What an optimal T2′ certificate looks like

Example 1: triplet thioformaldehyde, in 6-311G

Triplet thioformaldehyde (CH₂S, SMILES C=S). Its nuclei are fixed at these points, in Å:
C 1.073 0.073 0
S −0.6 −0.006 0
H3 1.581 −0.168 −0.918
H4 1.581 −0.168 0.918
We keep 12 electrons in 34 delocalized ROHF/6-311G orbitals of the triplet, and freeze 12 core electrons. They are named by their main parts. Filled in Hartree–Fock: 1 = σ(C–S) + σ(C–H3) + σ(C–H4) + s(S), 2 = σ(C–H3) + σ(C–H4) − s(S), 3 = σ(C–H3) − σ(C–H4), 4 = σ(C–S) − σ(C–H3) − σ(C–H4) − s(S), 5 = π(C–S). Half filled: 6 = pz(S), 7 = π*(C–S). Empty: 8 = σ*(C–S), 9 = σ*(C–S) − σ*(C–H3) − σ*(C–H4), 10 = σ*(C–H3) − σ*(C–H4). Outer (empty, and beyond the valence shells): 11–18 = s, s, px, py, pz, px, py, pz on C; 19–30 = s, s, s, px, py, pz, px, py, pz, px, py, pz on S; 31–32 = s, s on H3; 33–34 = s, s on H4.

H is the Hamiltonian in these orbitals, defined by its integrals rounded to doubles, and E₀ is its lowest triplet energy, in this finite basis and not the continuum. Energies are in millihartree, measured from the Hartree–Fock energy, rounded to −436.45324 hartree. Hartree–Fock means the solution that our iterations reach, which need not be the lowest. Bounds are proved, rounding errors included, and other numbers are only computed. The bounds are rounded outwards, and the windows between them come from the printed numbers. A solve can stop short of its optimum, usually by under 0.1 millihartree, so two solves of the same program can differ slightly.

A lower bound L comes from a semidefinite program that writes H − L as a sum of squares, plus terms that vanish at this electron number and spin. The P, Q and G conditions supply the squares O†O in which O is a sum of terms a_p a_q (P), of terms a†_p a†_q (Q), or of terms a†_p a_q and a constant (G). The T2′ condition supplies (C + u)†(C + u) + (C + v)(C + v)†, whose three-body parts cancel. Here C is a sum of cubic terms a†_p a_q a_r, and u and v are sums of single annihilators. We take the state with S_z = S, and use the terms of T2′ that change S_z by ½. The dual program minimizes the energy over one- and two-electron density matrices that give the vanishing terms a zero mean and no allowed square a negative one. No real state need have these relaxed density matrices. A square's mean is a quadratic form in its coefficients, so each condition says that this form's matrix has no negative eigenvalue. To write it, we normal-order the terms with respect to Hartree–Fock, and count distinct products of spin-orbital operators as orthonormal.

An upper bound comes from a trial state, for which we try two or more choices of orbitals and starting point, suggested by a rough solve with T2′, and keep the most promising. Apart from the bound, we compute the state's second-order perturbation correction, from a random sample of its terms if there are too many to sum. After the rough solve, each solve starts near the trial state's density matrices or from an earlier solution, so a relaxed value that hardly affects the lower bound can stay too close to the trial state's.

A selected-CI trial state of about 1 million determinants in natural orbitals gives E₀ ≤ −152.0, and second-order perturbation theory would lower its energy by 0.89. P, Q and G give E₀ ≥ −200.0, so the window between the bounds is 48.0 wide. Adding T2′ gives E₀ ≥ −154.2, a window of 2.2.

Where the energy is. The pair energy of two occupied orbitals is the mean of the terms of H that move an electron from each into the empty orbitals.
pair (a selection) | in the trial state | relaxed, with P, Q and G | relaxed, with T2′ too
1,3 | −6.0 | −8.7 | −6.1
1,4 | −6.4 | −8.3 | −6.5
2,2 | −5.3 | −7.5 | −5.4
2,3 | −10.9 | −13.4 | −11.0
2,4 | −7.3 | −9.6 | −7.4
3,3 | −12.6 | −15.2 | −12.7
3,4 | −8.8 | −10.4 | −8.9
3,7 | −5.6 | −6.7 | −5.8
4,4 | −9.3 | −11.5 | −9.5

Where the slack is. The certificate isn't unique, since a conserved quantity such as N̂ times an annihilator can be moved between C and u and v. We move all of those out of C, which makes its coefficients traceless. A block's weight is the sum of its squared coefficients, its rank counts its orthogonal squares that weigh over 1 millihartree, and its slack is the mean of its squares in the trial state. The slacks add up to the window, apart from rounding. With T2′, the ranks can depend on how many squares our solver starts with, and need not be what the optimum requires. With P, Q and G alone:
block | rank | weight | slack
same-spin P | 708 | 220000 | 3.71
opposite-spin P | 768 | 230000 | 6.52
same-spin Q | 1 | 100 | 0.30
opposite-spin Q | 15 | 1400 | 3.44
spin-conserving G | 379 | 380000 | 27.56
spin-flip G | 306 | 270000 | 6.29
With T2′:
block | rank | weight | slack
same-spin P | 279 | 15000 | 0.01
opposite-spin P | 188 | 17000 | 0.04
same-spin Q | 0 | under 1 | 0.00
opposite-spin Q | 3 | 140 | 0.02
spin-conserving G | 128 | 4300 | 0.12
spin-flip G | 132 | 2700 | 0.00
T2′ | 76 | 610000 | 1.81

Dressed annihilators. The Hartree–Fock state is annihilated by a_s if s is empty and by a†_s if s is filled. So call a_s the leading term of s, in u if s is empty and in v if it is filled. Let Z be the Gram matrix of the T2′ squares' coefficients, and let W be its block on the leading terms. Column s of Z W⁻¹ defines a square τ_s with the coefficient 1 on the leading term of s and 0 on the other leading terms. Here W is nearly singular, so in forming the τ_s we don't count the leading term of 6↓. With no repulsion, W could be f − μ on the empty orbitals and μ − f on the filled ones, for the Fock matrix f and a Fermi level μ. The table compares them, for the valence orbitals and one outer orbital of each type. It then gives, in thousandths, the trial state's mean of the leading term's square alone (n_s or 1 − n_s, for one spin), its mean of τ_s, and the mean of τ_s at the relaxed density matrices of P, Q and G, where a negative value is a violation. We start the solver with each W_ss near |f_ss − μ|. We stop it once the bound has settled, so a W_ss that hardly affects the bound can still be well off its optimal value.
orbital (a selection) | f_ss | W_ss | leading term alone | τ_s | τ_s, relaxed
1↑ | −1102 | 816 | 7.1 | 0.10 | −4.3
1↓ | −1014 | 572 | 9.8 | 0.17 | −9.6
2↑ | −852 | 610 | 10.1 | 0.13 | −6.2
2↓ | −761 | 356 | 14.8 | 0.25 | −12.2
3↑ | −640 | 411 | 15.0 | 0.16 | −7.7
3↓ | −601 | 207 | 23.1 | 0.42 | −13.4
4↑ | −544 | 358 | 18.1 | 0.22 | −9.5
4↓ | −499 | 124 | 19.6 | 0.44 | −8.0
5↑ | −471 | 271 | 7.3 | 0.15 | −3.4
5↓ | −390 | 36 | 32.5 | 1.20 | 16.8
6↑ | −447 | 257 | 8.2 | 0.17 | −5.3
6↓ | 24 | 5 | 10.9 | – | –
7↑ | −359 | 127 | 15.2 | 0.35 | 3.4
7↓ | 149 | 125 | 29.0 | 0.45 | −11.1
8↑ | 366 | 148 | 19.9 | 0.41 | −9.4
8↓ | 416 | 382 | 15.8 | 0.15 | −7.6
9↑ | 583 | 338 | 12.5 | 0.19 | −4.2
9↓ | 615 | 562 | 10.9 | 0.09 | −2.6
10↑ | 648 | 387 | 12.2 | 0.15 | −4.2
10↓ | 678 | 608 | 10.5 | 0.08 | −2.4
11↑ | 1665 | 1469 | 1.9 | 0.04 | −1.0
13↑ | 616 | 447 | 1.9 | 0.05 | −0.4
19↑ | 12762 | 12402 | 3.2 | 0.05 | −0.2
22↑ | 450 | 319 | 1.8 | 0.07 | 0.1
31↑ | 425 | 312 | 1.0 | 0.08 | 0.3

Off the diagonal, for spin up:
orbitals (a selection) | f_st | W_st
5,7 (occupied) | −73 | 48
3,6 (occupied) | 40 | −40
2,7 (occupied) | −26 | 21
1,7 (occupied) | −23 | 17
20,21 (empty) | 84321 | 83307
19,20 (empty) | −35769 | −35325
19,21 (empty) | −29708 | −29262
27,30 (empty) | 6757 | 6616

Double excitations. If the state has the amplitude t on the excitation i↑ j↓ → a↑ b↓, then to first order τ_a needs the term −t a†_b↓ a_j↓ a_i↑ and τ_i the term t a†_j↓ a_b↓ a_a↑, in order to vanish on it. First-order perturbation theory with the diagonal of f gives t = −(ai|bj)/Δ, where Δ = f_aa + f_bb − f_ii − f_jj. The trial state's counterpart is ⟨a†_a↑ a†_b↓ a_j↓ a_i↑⟩.
i,j → a,b (a selection) | (ai|bj) | Δ | first-order t | trial state | coefficient in τ_a | in τ_i
1,1 → 8,8 | 72 | 2898 | −0.025 | −0.029 | 0.025 | −0.029
1,4 → 8,8 | 45 | 2383 | −0.019 | −0.023 | 0.021 | −0.020
2,2 → 9,9 | 70 | 2811 | −0.025 | −0.033 | 0.030 | −0.028
2,3 → 9,10 | −55 | 2714 | 0.020 | 0.024 | −0.023 | 0.018
2,4 → 9,9 | −46 | 2549 | 0.018 | 0.024 | −0.023 | 0.020
3,2 → 10,9 | −55 | 2664 | 0.021 | 0.025 | −0.026 | 0.019
3,3 → 9,9 | 63 | 2439 | −0.026 | −0.032 | 0.034 | −0.032
3,3 → 10,10 | 114 | 2567 | −0.044 | −0.058 | 0.060 | −0.050
4,1 → 8,8 | 45 | 2340 | −0.019 | −0.025 | 0.024 | −0.021
4,2 → 9,9 | −46 | 2503 | 0.018 | 0.025 | −0.024 | 0.021
4,3 → 8,6 | 23 | 1535 | −0.015 | −0.023 | 0.022 | −0.017
4,4 → 8,8 | 81 | 1825 | −0.044 | −0.053 | 0.064 | −0.058
4,5 → 8,7 | 51 | 1449 | −0.035 | −0.050 | 0.048 | −0.046
5,5 → 23,7 | −21 | 1469 | 0.014 | 0.023 | −0.017 | 0.019
5,5 → 23,23 | 48 | 1794 | −0.027 | −0.032 | 0.032 | −0.029
6,5 → 24,23 | 37 | 1741 | −0.021 | −0.024 | 0.026 | −0.023
7,2 → 8,7 | 19 | 1635 | −0.012 | −0.023 | 0.022 | −0.026
7,2 → 9,7 | −22 | 1852 | 0.012 | 0.025 | −0.026 | 0.029
7,3 → 10,7 | 13 | 1757 | −0.007 | −0.024 | 0.024 | −0.029
7,3 → 14,10 | 63 | 2307 | −0.027 | −0.030 | 0.032 | −0.026
7,5 → 14,7 | 41 | 1567 | −0.026 | −0.038 | 0.032 | −0.025

Other terms. These are the largest coefficients of a†_p↓ a_q↓ a_r↑ in some of the τ_s for spin up. Before each we give the integral (sr|pq), to which its product with a†_s contributes.

τ_4:
p,q,r | (sr|pq) | coefficient
22,22,8 | −48 | 0.09
19,19,8 | −50 | 0.09
10,10,8 | 103 | −0.09
18,18,8 | 120 | −0.08
3,3,8 | 90 | −0.08
6,6,8 | −49 | 0.08
9,9,8 | 92 | −0.08
25,25,8 | −74 | 0.08

τ_7:
p,q,r | (sr|pq) | coefficient
17,17,7 | 554 | −0.20
17,7,17 | 60 | −0.17
12,12,7 | 685 | −0.13
11,7,11 | 32 | −0.12
16,8,17 | −30 | 0.11
18,10,17 | −49 | 0.10
14,7,14 | 96 | −0.10
14,14,7 | 438 | −0.10

τ_9:
p,q,r | (sr|pq) | coefficient
30,30,9 | 251 | −0.11
30,30,8 | 74 | 0.09
9,9,9 | 552 | 0.08
6,3,9 | 50 | 0.07
12,12,9 | 705 | 0.07
32,32,3 | 119 | 0.07
28,28,9 | 254 | −0.07
12,12,13 | −160 | −0.07

How the squares rebuild H. The term a†_s↑ a†_p↓ a_q↓ a_r↑ has the coefficient (sr|pq) in H. The T2′ squares supply it through products of a cubic term with a single operator from u or v, which can carry any of the four indices, and through products of two cubic terms. Up to rounding, the parts in each row add up to the integral.
integral (a selection) | value | single s | single r | single p | single q | two cubic terms | P | Q and G
(1,2|1,2) | 94 | 15 | 5 | 22 | 7 | 18 | 0 | 27
(1,21|20,21) | 128 | 8 | 31 | 0 | 73 | 3 | 4 | 7
(2,3|2,3) | 83 | 17 | 12 | 20 | 12 | 8 | 1 | 13
(2,3|9,10) | −75 | −26 | −19 | −6 | −7 | −16 | −1 | 0
(2,4|8,4) | −64 | −5 | −8 | −26 | −6 | −16 | 0 | −4
(2,21|20,21) | −120 | −6 | −28 | 0 | −72 | −4 | −3 | −7
(3,10|3,10) | 114 | 21 | 23 | 9 | 35 | 11 | 8 | 8
(4,8|4,8) | 81 | 21 | 9 | 8 | 21 | 14 | 1 | 6
(6,30|20,21) | 129 | 2 | 17 | 2 | 94 | 9 | 2 | 4
(7,14|17,14) | 91 | 8 | 4 | 7 | 24 | 32 | 0 | 16
(19,21|20,21) | −834 | −198 | −177 | −215 | −216 | −28 | 2 | −4
(20,21|20,21) | 1510 | 486 | 241 | 466 | 253 | 40 | 16 | 8

Example 2: the radical C₄H₅ (SMILES [CH2]C=C=C), in the valence orbitals of 6-31G

The definitions and methods carry over from above, with every symbol now referring to this example.

The radical C₄H₅ (SMILES [CH2]C=C=C, with its heavy atoms numbered from the left). Its nuclei are fixed at these points, in Å:
C1 −0.384 −1.736 0
C2 0.499 −0.683 0
C3 0.151 0.617 0
C4 −0.173 1.863 0
H5 −0.034 −2.751 0
H6 −1.446 −1.57 0
H7 1.562 −0.899 0
H8 −0.319 2.427 0.913
H9 −0.319 2.427 −0.913
We keep 21 electrons in 21 localized ROHF/6-31G valence orbitals of the doublet, freeze 8 core electrons and leave out everything beyond the span of the intrinsic atomic orbitals (built on a minimal ANO-RCC basis). Filled in Hartree–Fock: 1 = σ(C1–C2), 2 = πz(C1–C2–C3), 3 = σ(C1–H5), 4 = σ(C1–H6), 5 = σ(C2–C3), 6 = σ(C2–H7), 7 = σ(C3–C4), 8 = π(C3–C4), 9 = σ(C4–H8), 10 = σ(C4–H9). Half filled: 11 = pz(C1) − pz(C3). Empty: 12 = σ*(C1–C2), 13 = πz*(C1–C2–C3), 14 = σ*(C1–H5), 15 = σ*(C1–H6), 16 = σ*(C2–C3), 17 = σ*(C2–H7), 18 = σ*(C3–C4), 19 = π*(C3–C4), 20 = σ*(C4–H8), 21 = σ*(C4–H9).

H is the Hamiltonian in these orbitals, defined by its integrals rounded to doubles, and E₀ is its lowest doublet energy, in this finite basis and not the continuum. Energies are in millihartree, measured from the Hartree–Fock energy, rounded to −154.21630 hartree.

A selected-CI trial state of about 1 million determinants in localized orbitals gives E₀ ≤ −268.5, and second-order perturbation theory would lower its energy by 0.78. P, Q and G give E₀ ≥ −366.4, so the window between the bounds is 97.9 wide. Adding T2′ gives E₀ ≥ −272.2, a window of 3.7.

Where the energy is.
pair (a selection) | in the trial state | relaxed, with P, Q and G | relaxed, with T2′ too
1,1: σ(C1–C2), σ(C1–C2) | −9.9 | −15.0 | −10.1
2,5: πz(C1–C2–C3), σ(C2–C3) | −11.7 | −15.3 | −11.9
4,4: σ(C1–H6), σ(C1–H6) | −14.4 | −18.1 | −14.5
5,5: σ(C2–C3), σ(C2–C3) | −9.5 | −14.5 | −9.7
6,6: σ(C2–H7), σ(C2–H7) | −14.7 | −19.2 | −14.8
7,8: σ(C3–C4), π(C3–C4) | −16.5 | −20.2 | −16.7
8,8: π(C3–C4), π(C3–C4) | −22.8 | −23.5 | −22.9
10,10: σ(C4–H9), σ(C4–H9) | −13.9 | −18.1 | −14.1

Where the slack is. With P, Q and G alone:
block | rank | weight | slack
same-spin P | 32 | 2600 | 3.87
opposite-spin P | 59 | 3000 | 6.45
same-spin Q | 28 | 1200 | 3.51
opposite-spin Q | 64 | 3300 | 9.99
spin-conserving G | 176 | 25000 | 61.61
spin-flip G | 110 | 5000 | 12.38
With T2′:
block | rank | weight | slack
same-spin P | 0 | under 1 | 0.00
opposite-spin P | 7 | 760 | 0.04
same-spin Q | 0 | under 1 | 0.00
opposite-spin Q | 11 | 1200 | 0.09
spin-conserving G | 12 | 2000 | 0.56
spin-flip G | 2 | 5.6 | 0.00
T2′ | 42 | 22000 | 2.92

Dressed annihilators.
orbital | f_ss | W_ss | leading term alone | τ_s | τ_s, relaxed
1↑ σ(C1–C2) | −846 | 556 | 10.0 | 0.17 | −6.6
1↓ σ(C1–C2) | −818 | 435 | 10.6 | 0.23 | −8.0
2↑ πz(C1–C2–C3) | −458 | 227 | 29.3 | 0.44 | −8.0
2↓ πz(C1–C2–C3) | −384 | 93 | 63.6 | 0.95 | −17.7
3↑ σ(C1–H5) | −698 | 458 | 10.4 | 0.10 | −4.1
3↓ σ(C1–H5) | −666 | 335 | 11.4 | 0.13 | −5.3
4↑ σ(C1–H6) | −695 | 451 | 10.3 | 0.10 | −3.9
4↓ σ(C1–H6) | −663 | 328 | 11.4 | 0.13 | −5.1
5↑ σ(C2–C3) | −887 | 584 | 9.9 | 0.17 | −6.9
5↓ σ(C2–C3) | −872 | 472 | 11.1 | 0.22 | −8.7
6↑ σ(C2–H7) | −681 | 442 | 11.8 | 0.16 | −7.2
6↓ σ(C2–H7) | −681 | 345 | 11.6 | 0.20 | −7.0
7↑ σ(C3–C4) | −927 | 626 | 9.0 | 0.15 | −5.0
7↓ σ(C3–C4) | −915 | 513 | 9.9 | 0.17 | −6.4
8↑ π(C3–C4) | −396 | 185 | 37.6 | 0.43 | −6.6
8↓ π(C3–C4) | −392 | 80 | 38.9 | 0.72 | −0.6
9↑ σ(C4–H8) | −686 | 447 | 10.9 | 0.13 | −5.2
9↓ σ(C4–H8) | −679 | 354 | 12.3 | 0.21 | −7.1
10↑ σ(C4–H9) | −686 | 447 | 10.9 | 0.13 | −5.2
10↓ σ(C4–H9) | −679 | 354 | 12.3 | 0.21 | −7.1
11↑ pz(C1) − pz(C3) | −299 | 83 | 43.5 | 1.05 | −12.1
11↓ pz(C1) − pz(C3) | 116 | 69 | 44.5 | 1.17 | −8.1
12↑ σ*(C1–C2) | 811 | 582 | 10.8 | 0.16 | −6.9
12↓ σ*(C1–C2) | 832 | 701 | 10.0 | 0.13 | −6.2
13↑ πz*(C1–C2–C3) | 304 | 152 | 63.6 | 0.92 | −23.6
13↓ πz*(C1–C2–C3) | 381 | 290 | 28.9 | 0.43 | −12.1
14↑ σ*(C1–H5) | 660 | 480 | 11.1 | 0.11 | −4.9
14↓ σ*(C1–H5) | 680 | 590 | 10.2 | 0.08 | −3.7
15↑ σ*(C1–H6) | 663 | 480 | 11.1 | 0.10 | −5.1
15↓ σ*(C1–H6) | 682 | 590 | 10.3 | 0.08 | −3.8
16↑ σ*(C2–C3) | 900 | 651 | 10.6 | 0.18 | −7.2
16↓ σ*(C2–C3) | 909 | 759 | 10.3 | 0.14 | −6.2
17↑ σ*(C2–H7) | 657 | 468 | 11.2 | 0.14 | −4.2
17↓ σ*(C2–H7) | 658 | 562 | 11.3 | 0.12 | −4.9
18↑ σ*(C3–C4) | 985 | 742 | 9.8 | 0.14 | −6.2
18↓ σ*(C3–C4) | 993 | 847 | 9.4 | 0.11 | −5.0
19↑ π*(C3–C4) | 296 | 132 | 40.6 | 0.66 | −4.6
19↓ π*(C3–C4) | 300 | 235 | 37.0 | 0.45 | −12.3
20↑ σ*(C4–H8) | 655 | 475 | 12.3 | 0.16 | −5.7
20↓ σ*(C4–H8) | 662 | 565 | 10.6 | 0.10 | −4.0
21↑ σ*(C4–H9) | 655 | 475 | 12.3 | 0.16 | −5.7
21↓ σ*(C4–H9) | 662 | 565 | 10.6 | 0.10 | −4.0

Off the diagonal, for spin up:
orbitals (a selection) | f_st | W_st
1,4 (occupied) | −118 | 104
1,3 (occupied) | −117 | 103
1,5 (occupied) | −115 | 100
3,4 (occupied) | −111 | 103
16,18 (empty) | 267 | 239
12,19 (empty) | −103 | −88
17,19 (empty) | −103 | −86
15,16 (empty) | −87 | −77

Double excitations.
i,j → a,b (a selection) | (ai|bj) | Δ | first-order t | trial state | coefficient in τ_a | in τ_i
1,1 → 12,12: σ(C1–C2), σ(C1–C2) → σ*(C1–C2), σ*(C1–C2) | 147 | 3307 | −0.044 | −0.059 | 0.056 | −0.056
1,2 → 12,11: σ(C1–C2), πz(C1–C2–C3) → σ*(C1–C2), [pz(C1) − pz(C3)] | 46 | 2157 | −0.021 | −0.026 | 0.025 | −0.026
1,2 → 12,13: σ(C1–C2), πz(C1–C2–C3) → σ*(C1–C2), πz*(C1–C2–C3) | 58 | 2422 | −0.024 | −0.030 | 0.027 | −0.026
2,1 → 13,12: πz(C1–C2–C3), σ(C1–C2) → πz*(C1–C2–C3), σ*(C1–C2) | 58 | 2412 | −0.024 | −0.029 | 0.030 | −0.029
2,2 → 13,13: πz(C1–C2–C3), πz(C1–C2–C3) → πz*(C1–C2–C3), πz*(C1–C2–C3) | 106 | 1527 | −0.069 | −0.106 | 0.110 | −0.113
2,5 → 13,16: πz(C1–C2–C3), σ(C2–C3) → πz*(C1–C2–C3), σ*(C2–C3) | −93 | 2543 | 0.037 | 0.041 | −0.043 | 0.048
3,3 → 14,14: σ(C1–H5), σ(C1–H5) → σ*(C1–H5), σ*(C1–H5) | 158 | 2704 | −0.058 | −0.087 | 0.075 | −0.071
5,2 → 16,13: σ(C2–C3), πz(C1–C2–C3) → σ*(C2–C3), πz*(C1–C2–C3) | −93 | 2552 | 0.036 | 0.039 | −0.044 | 0.045
5,5 → 16,16: σ(C2–C3), σ(C2–C3) → σ*(C2–C3), σ*(C2–C3) | 150 | 3568 | −0.042 | −0.056 | 0.052 | −0.053
6,6 → 17,17: σ(C2–H7), σ(C2–H7) → σ*(C2–H7), σ*(C2–H7) | 158 | 2677 | −0.059 | −0.088 | 0.074 | −0.072
7,7 → 18,18: σ(C3–C4), σ(C3–C4) → σ*(C3–C4), σ*(C3–C4) | 144 | 3820 | −0.038 | −0.049 | 0.046 | −0.046
7,8 → 18,19: σ(C3–C4), π(C3–C4) → σ*(C3–C4), π*(C3–C4) | 109 | 2604 | −0.042 | −0.048 | 0.048 | −0.049
8,7 → 19,18: π(C3–C4), σ(C3–C4) → π*(C3–C4), σ*(C3–C4) | 109 | 2600 | −0.042 | −0.049 | 0.048 | −0.053
8,8 → 19,19: π(C3–C4), π(C3–C4) → π*(C3–C4), π*(C3–C4) | 139 | 1384 | −0.100 | −0.156 | 0.141 | −0.167
9,9 → 20,20: σ(C4–H8), σ(C4–H8) → σ*(C4–H8), σ*(C4–H8) | 155 | 2682 | −0.058 | −0.085 | 0.072 | −0.070
11,1 → 13,12: [pz(C1) − pz(C3)], σ(C1–C2) → πz*(C1–C2–C3), σ*(C1–C2) | 44 | 2253 | −0.020 | −0.024 | 0.025 | −0.022
11,2 → 13,11: [pz(C1) − pz(C3)], πz(C1–C2–C3) → πz*(C1–C2–C3), [pz(C1) − pz(C3)] | 71 | 1103 | −0.064 | −0.148 | 0.129 | −0.152
11,3 → 14,11: [pz(C1) − pz(C3)], σ(C1–H5) → σ*(C1–H5), [pz(C1) − pz(C3)] | 21 | 1741 | −0.012 | −0.026 | 0.025 | −0.029
11,4 → 15,11: [pz(C1) − pz(C3)], σ(C1–H6) → σ*(C1–H6), [pz(C1) − pz(C3)] | 21 | 1741 | −0.012 | −0.026 | 0.025 | −0.029
11,8 → 19,11: [pz(C1) − pz(C3)], π(C3–C4) → π*(C3–C4), [pz(C1) − pz(C3)] | 4 | 1103 | −0.004 | −0.035 | 0.020 | −0.036

Other terms.

τ_6, led by σ(C2–H7):
p,q,r | (sr|pq) | coefficient
17,17,6: σ*(C2–H7), σ*(C2–H7), σ(C2–H7) | 641 | −0.17
6,6,6: σ(C2–H7), σ(C2–H7), σ(C2–H7) | 683 | −0.10
17,6,17: σ*(C2–H7), σ(C2–H7), σ*(C2–H7) | 158 | −0.08
6,17,17: σ(C2–H7), σ*(C2–H7), σ*(C2–H7) | 158 | −0.07
6,6,17: σ(C2–H7), σ(C2–H7), σ*(C2–H7) | 5 | 0.07
6,17,6: σ(C2–H7), σ*(C2–H7), σ(C2–H7) | 5 | 0.06
17,17,19: σ*(C2–H7), σ*(C2–H7), π*(C3–C4) | −45 | 0.06
6,6,19: σ(C2–H7), σ(C2–H7), π*(C3–C4) | −50 | 0.06

τ_10, led by σ(C4–H9):
p,q,r | (sr|pq) | coefficient
21,21,10: σ*(C4–H9), σ*(C4–H9), σ(C4–H9) | 634 | −0.16
10,21,21: σ(C4–H9), σ*(C4–H9), σ*(C4–H9) | 155 | −0.07
10,10,10: σ(C4–H9), σ(C4–H9), σ(C4–H9) | 675 | −0.07
10,21,10: σ(C4–H9), σ*(C4–H9), σ(C4–H9) | 9 | 0.06
21,21,13: σ*(C4–H9), σ*(C4–H9), πz*(C1–C2–C3) | 39 | −0.06
21,10,21: σ*(C4–H9), σ(C4–H9), σ*(C4–H9) | 155 | −0.06
18,18,21: σ*(C3–C4), σ*(C3–C4), σ*(C4–H9) | 114 | −0.05
21,21,11: σ*(C4–H9), σ*(C4–H9), [pz(C1) − pz(C3)] | −37 | 0.05

τ_13, led by πz*(C1–C2–C3):
p,q,r | (sr|pq) | coefficient
2,13,2: πz(C1–C2–C3), πz*(C1–C2–C3), πz(C1–C2–C3) | 106 | 0.20
2,11,11: πz(C1–C2–C3), [pz(C1) − pz(C3)], [pz(C1) − pz(C3)] | 71 | 0.20
3,3,11: σ(C1–H5), σ(C1–H5), [pz(C1) − pz(C3)] | 101 | 0.19
4,4,11: σ(C1–H6), σ(C1–H6), [pz(C1) − pz(C3)] | 94 | 0.18
7,7,11: σ(C3–C4), σ(C3–C4), [pz(C1) − pz(C3)] | −113 | −0.18
14,14,11: σ*(C1–H5), σ*(C1–H5), [pz(C1) − pz(C3)] | 98 | 0.17
18,18,11: σ*(C3–C4), σ*(C3–C4), [pz(C1) − pz(C3)] | −110 | −0.17
15,15,11: σ*(C1–H6), σ*(C1–H6), [pz(C1) − pz(C3)] | 92 | 0.17

How the squares rebuild H.
integral (a selection) | value | single s | single r | single p | single q | two cubic terms | P | Q and G
(2,5|2,5) | 53 | 1 | 10 | 2 | 11 | 4 | 0 | 26
(2,11|2,11) | 74 | 21 | −3 | 17 | 11 | 15 | 0 | 12
(2,11|13,11) | 71 | 10 | −1 | 19 | 0 | 38 | 0 | 4
(5,16|11,13) | 50 | 17 | 16 | −1 | 5 | 3 | 0 | 10
(6,17|6,17) | 158 | 31 | 34 | 22 | 44 | −18 | 12 | 33
(7,8|7,8) | 68 | 15 | 4 | 16 | 2 | 8 | 0 | 24
(7,8|18,19) | 51 | 15 | 6 | 13 | 11 | 6 | 0 | 0
(9,20|9,20) | 155 | 30 | 34 | 22 | 43 | −18 | 12 | 32
(11,13|11,13) | 77 | 13 | 18 | −3 | 21 | 16 | 2 | 10